Density-matrix bounds for MgCH₂ as the Mg–C bond stretches, (4e, 6o)

The model geometry is Cs, with these bond lengths in Å: Mg–C 2.06; each C–H 1.12. Angles: H1–C–H2 105°, H1–C–Mg 107°. From there Mg–C is set to r = 2.06, 2.5, 3, 3.5, 4.1 and 5.2 Å, the pieces moving rigidly. At each point H is the Coulomb Hamiltonian of 4 electrons in the 6 natural orbitals of a ¹A′ CASSCF/def2-SVP solution, with 8 inner orbitals (6 a′, 2 a″) kept full. This finite model is defined by its integrals in double precision, and its lower bounds say nothing about the continuum.

Orbitals at 2.06 Å (Cs labels; main atomic weights; outer means beyond the valence shells):
1 (a′): σ(Mg–C); C 2p 51%, C 2s 28%
2 (a′): nonbonding; Mg 3s 42%, C 2p 40%
3 (a′): mixed; C 2p 54%, Mg 3s 26%
4 (a′): σ*(Mg–C); Mg 3p 49%, Mg 3s 11%, non-valence 28%
5 (a″): Mg 3p
6 (a′): outer C p

E(r) is H's lowest singlet eigenvalue, in millihartree (mEh) from −238.381 hartree. The correlation energy will mean its depth below the restricted Hartree–Fock solution of H that is reached from Φ, the closed-shell determinant of these orbitals with most weight in that state. How do the lower bounds hold up along this path, and do MP2 or coupled cluster fall below them?

Energy bounds are rounded outwards (lower ones down, upper ones up), and MP2, CCSD and CCSD(T) energies towards E. The bounds' gaps, and the percentages that follow, come from the printed numbers, and are rounded up where marked ≤.

⟨H⟩ is linear in the one- and two-electron density matrices (the moments), so its minimum under conditions that every state obeys is a lower bound, here certified in interval arithmetic. The minimizing moments are called the optimum. With annihilators a, occupations n = a†a and their total N, ⟨B†B⟩ ≥ 0 for any linear combination B of monomials aa (D), a†a† (Q) or a†a (G). For aaa (T1) or a†aa (T2), the three-electron terms cancel in ⟨B†B + BB†⟩ ≥ 0. The moments are spin-invariant, and obey the sum rules ⟨X(N − 4)⟩ = ⟨XS_z⟩ = 0 for X = 1 or a†a.

Full CI gives the trial state Ψ (¹A′), which is numerically exact, so the gaps below are the lower bounds' own slack.
r | natural occupations | weight of Φ | correlation energy | E ≤
2.06 Å | 1.97 1.55 0.45 0.02 0.01 0.01 | 0.76 | 85.9 | −93.182
2.5 Å | 1.96 1.56 0.42 0.03 0.02 0.01 | 0.76 | 76.8 | −81.492
3 Å | 1.93 1.76 0.20 0.04 0.04 0.01 | 0.85 | 57.1 | −58.906
3.5 Å | 1.92 1.86 0.09 0.06 0.06 0.01 | 0.89 | 52.7 | −52.400
4.1 Å | 1.91 1.87 0.08 0.06 0.06 0.01 | 0.89 | 52.4 | −50.966
5.2 Å | 1.91 1.88 0.08 0.06 0.06 0.01 | 0.89 | 52.1 | −50.104

Lower bounds, with each gap as a share of the correlation energy:
r | DQ | DQG | DQG+T1 | DQG+T1+T2
2.06 Å | −199.8 (124%) | −95.87 (3.1%) | −94.915 (2.0%) | −93.271 (0.10%)
2.5 Å | −245.9 (214%) | −84.65 (4.1%) | −83.360 (2.4%) | −81.584 (0.12%)
3 Å | −285 (396%) | −62.25 (5.9%) | −60.405 (2.6%) | −58.973 (0.12%)
3.5 Å | −293 (457%) | −53.725 (2.5%) | −52.964 (1.1%) | −52.410 (0.019%)
4.1 Å | −332 (536%) | −51.331 (0.70%) | −51.097 (0.25%) | −50.968 (≤ 0.0039%)
5.2 Å | −379 (631%) | −50.176 (0.14%) | −50.120 (0.031%) | −50.105 (≤ 0.0020%)
mean seconds | 0.03 | 0.05 | 0.1 | 0.5

Next is the DQG optimum, uncertified. An eigenvalue is the least value of a condition's mean square over B with coefficients of norm 1 (– if above −10⁻⁵).
r | DQG gap | largest difference from Ψ's occupations | T1 eigenvalue | T2 eigenvalue | gap closed by T1
2.06 Å | 2.688 | 0.0046 | −0.0051 | −0.0081 | 36%
2.5 Å | 3.158 | 0.0089 | −0.0074 | −0.013 | 41%
3 Å | 3.344 | 0.014 | −0.0078 | −0.015 | 55%
3.5 Å | 1.325 | 0.0072 | −0.0072 | −0.013 | 57%
4.1 Å | 0.365 | 0.0025 | −0.0040 | −0.011 | 64%
5.2 Å | 0.072 | 0.0007 | −0.0038 | −0.0070 | 78%

At 2.06 Å, Ψ has the leading weights |220000⟩ 0.761, |202000⟩ 0.217, |020200⟩ 0.0057 (digits are occupations of that point's natural orbitals, in order). The DQG optimum violates T2, for example on orbitals 1 [σ(Mg–C)], 2 [nonbonding] and 3 [mixed]. Take B₁ = a†₂↓a₃↑a₂↑ and B₂ = a†₂↓a₂↑a₁↑ (braces are anticommutators).
rounded mean of | Ψ | DQG
{B₁†, B₁} = n₂↑(1−n₂↓)n₃↑ + (1−n₂↑)n₂↓(1−n₃↑) = n₂↓ − n₂↑n₂↓ + n₂↑n₃↑ − n₂↓n₃↑ | 0.0032 | 0.0026
{B₂†, B₂} = n₁↑n₂↑(1−n₂↓) + (1−n₁↑)(1−n₂↑)n₂↓ | 0.0019 | 0.0018
{B₁†, B₂} = −[n₂↑(1−n₂↓) − (1−n₂↑)n₂↓]a†₃↑a₁↑ = −(n₂↑ − n₂↓)a†₃↑a₁↑ | −0.0005 | −0.0033
In the last column the cross term's size exceeds the Cauchy–Schwarz limit √(0.0026×0.0018) = 0.0022. For B = B₁ + B₂, ⟨B†B + BB†⟩ = 0.0026 + 0.0018 − 2×0.0033 = −0.0022, against 0.0041 in Ψ. Alone, this 2×2 block gives E ≥ −95.85, closing 0.7% of the gap.

At 3 Å, where the DQG gap is largest in mEh, Ψ has the leading weights |220000⟩ 0.851, |202000⟩ 0.084, |111100⟩ 0.022. The DQG optimum violates T2, for example on orbitals 1 [σ(Mg–C)], 2 [σ*(Mg–C)], 3 [σ(Mg–C)] and 4 [σ*(Mg–C)]. Take B₁ = a†₁↓a₄↑a₂↑, B₂ = a†₃↓a₄↑a₃↑ and B₃ = a†₂↓a₄↑a₁↑.
rounded mean of | Ψ | DQG
{B₁†, B₁} = (1−n₁↓)n₂↑n₄↑ + n₁↓(1−n₂↑)(1−n₄↑) = n₁↓ − n₁↓n₂↑ − n₁↓n₄↑ + n₂↑n₄↑ | 0.1045 | 0.1087
{B₂†, B₂} = n₃↑(1−n₃↓)n₄↑ + (1−n₃↑)n₃↓(1−n₄↑) | 0.0065 | 0.0064
{B₃†, B₃} = n₁↑(1−n₂↓)n₄↑ + (1−n₁↑)n₂↓(1−n₄↑) | 0.0063 | 0.0041
{B₁†, B₂} = [n₄↑ + (1−n₄↑)]a†₂↑a†₃↓a₃↑a₁↓ = a†₂↑a†₃↓a₃↑a₁↓ | 0.0023 | 0.0041
{B₁†, B₃} = −[n₄↑ + (1−n₄↑)]a†₂↑a†₂↓a₁↓a₁↑ = −a†₂↑a†₂↓a₁↓a₁↑ | −0.0176 | −0.0189
{B₂†, B₃} = [n₄↑ + (1−n₄↑)]a†₂↓a†₃↑a₃↓a₁↑ = a†₂↓a†₃↑a₃↓a₁↑ | 0.0023 | 0.0041
For B = B₁ − 2B₂ + 4B₃, the last column gives ⟨B†B + BB†⟩ = 0.1087 + 4×0.0064 + 16×0.0041 − 4×0.0041 − 8×0.0189 − 16×0.0041 = −0.0333, against 0.0445 in Ψ. Alone, this 3×3 block gives E ≥ −62.20, closing 1.5% of the gap.

That optimum also violates T1, for example on orbitals 1 [σ(Mg–C)], 2 [σ*(Mg–C)], 3 [σ(Mg–C)], 4 [σ*(Mg–C)] and 5 [Mg 3p]. Take B₁ = a₅↑a₃↓a₃↑, B₂ = a₅↑a₄↑a₃↓, B₃ = a₅↑a₂↓a₂↑ and B₄ = a₅↑a₂↑a₁↓.
rounded mean of | Ψ | DQG
{B₁†, B₁} = n₃↑n₃↓n₅↑ + (1−n₃↑)(1−n₃↓)(1−n₅↑) = 1 − n₃↑ − n₃↓ − n₅↑ + n₃↑n₃↓ + n₃↑n₅↑ + n₃↓n₅↑ | 0.8634 | 0.8654
{B₂†, B₂} = n₃↓n₄↑n₅↑ + (1−n₃↓)(1−n₄↑)(1−n₅↑) | 0.8656 | 0.8611
{B₃†, B₃} = n₂↑n₂↓n₅↑ + (1−n₂↑)(1−n₂↓)(1−n₅↑) | 0.0887 | 0.0926
{B₄†, B₄} = n₁↓n₂↑n₅↑ + (1−n₁↓)(1−n₂↑)(1−n₅↑) | 0.0168 | 0.0146
{B₁†, B₂} = −[n₃↓n₅↑ − (1−n₃↓)(1−n₅↑)]a†₃↑a₄↑ = (1 − n₃↓ − n₅↑)a†₃↑a₄↑ | −0.0017 | −0.0003
{B₁†, B₃} = [n₅↑ + (1−n₅↑)]a†₃↑a†₃↓a₂↓a₂↑ = a†₃↑a†₃↓a₂↓a₂↑ | −0.2714 | −0.2822
{B₁†, B₄} = [n₅↑ + (1−n₅↑)]a†₃↑a†₃↓a₂↑a₁↓ = a†₃↑a†₃↓a₂↑a₁↓ | 0.0158 | 0.0105
{B₂†, B₃} = [n₅↑ + (1−n₅↑)]a†₃↓a†₄↑a₂↓a₂↑ = a†₃↓a†₄↑a₂↓a₂↑ | 0.0181 | 0.0138
{B₂†, B₄} = [n₅↑ + (1−n₅↑)]a†₃↓a†₄↑a₂↑a₁↓ = a†₃↓a†₄↑a₂↑a₁↓ | 0.0813 | 0.0735
{B₃†, B₄} = −[n₂↑n₅↑ − (1−n₂↑)(1−n₅↑)]a†₂↓a₁↓ = (1 − n₂↑ − n₅↑)a†₂↓a₁↓ | −0.0051 | −0.0063
For B = 4B₁ − B₂ + 13B₃ + 6B₄, the last column gives ⟨B†B + BB†⟩ = 16×0.8654 + 0.8611 + 169×0.0926 + 36×0.0146 + 8×0.0003 − 104×0.2822 + 48×0.0105 − 26×0.0138 − 12×0.0735 − 156×0.0063 = −0.1835, against 0.5797 in Ψ. Alone, this 4×4 block gains next to nothing.

At 5.2 Å, Ψ has the leading weights |220000⟩ 0.895, |022000⟩ 0.038, |200020⟩ 0.029. The DQG optimum violates T2, for example on orbitals 3 [C 2p], 4 [Mg 3p] and 6 [outer]. Take B₁ = a†₃↓a₆↑a₄↑ and B₂ = a†₆↓a₄↑a₃↑.
rounded mean of | Ψ | DQG
{B₁†, B₁} = (1−n₃↓)n₄↑n₆↑ + n₃↓(1−n₄↑)(1−n₆↑) = n₃↓ − n₃↓n₄↑ − n₃↓n₆↑ + n₄↑n₆↑ | 0.0393 | 0.0440
{B₂†, B₂} = n₃↑n₄↑(1−n₆↓) + (1−n₃↑)(1−n₄↑)n₆↓ | 0.0064 | 0.0020
{B₁†, B₂} = [n₄↑ + (1−n₄↑)]a†₆↑a†₆↓a₃↓a₃↑ = a†₆↑a†₆↓a₃↓a₃↑ | 0.0146 | 0.0147
In the last column the cross term's size exceeds the Cauchy–Schwarz limit √(0.0440×0.0020) = 0.0094. For B = B₁ − 3B₂, ⟨B†B + BB†⟩ = 0.0440 + 9×0.0020 − 6×0.0147 = −0.0262, against 0.0093 in Ψ. Alone, this 2×2 block, the better of two tried, gives E ≥ −50.173, closing 4.2% of the gap.

MP2, CCSD (iterated from the CISD amplitudes) and CCSD(T) are floating-point values for the same H, on the restricted Hartree–Fock solution that Φ relaxes to. A ? means that the printed bounds do not decide. Unmarked values lie above E.
r | HOMO–LUMO gap (hartree) | MP2 | CCSD | CCSD(T)
2.06 Å | 0.25 | −56.1 | −89.9 | −92.86
2.5 Å | 0.25 | −43.3 | −78.0 | −81.14
3 Å | 0.28 | −29.9 | −58.11 | −58.864
3.5 Å | 0.32 | −25.9 | −52.242 | −52.348
4.1 Å | 0.34 | −24.2 | −50.929 | −50.953
5.2 Å | 0.35 | −23.2 | −50.104 ? | −50.105 ?
None of the values shown falls below a lower bound.

One point's lower bound and another's upper bound enclose E(5.2 Å) − E(2.06 Å), which the trial energies put at 43.078.
conditions | at least | at most | width over that
DQG | −50.176 − (−93.182) = 43.006 | −50.104 − (−95.87) = 45.766 | 6.4%
DQG+T1 | −50.120 − (−93.182) = 43.062 | −50.104 − (−94.915) = 44.811 | 4.1%
DQG+T1+T2 | −50.105 − (−93.182) = 43.077 | −50.104 − (−93.271) = 43.167 | 0.21%
DQG proves that 2.06 Å is the lowest of these points in this orbital space, whereas DQ cannot rule out 2.5 Å, 3 Å, 3.5 Å, 4.1 Å or 5.2 Å.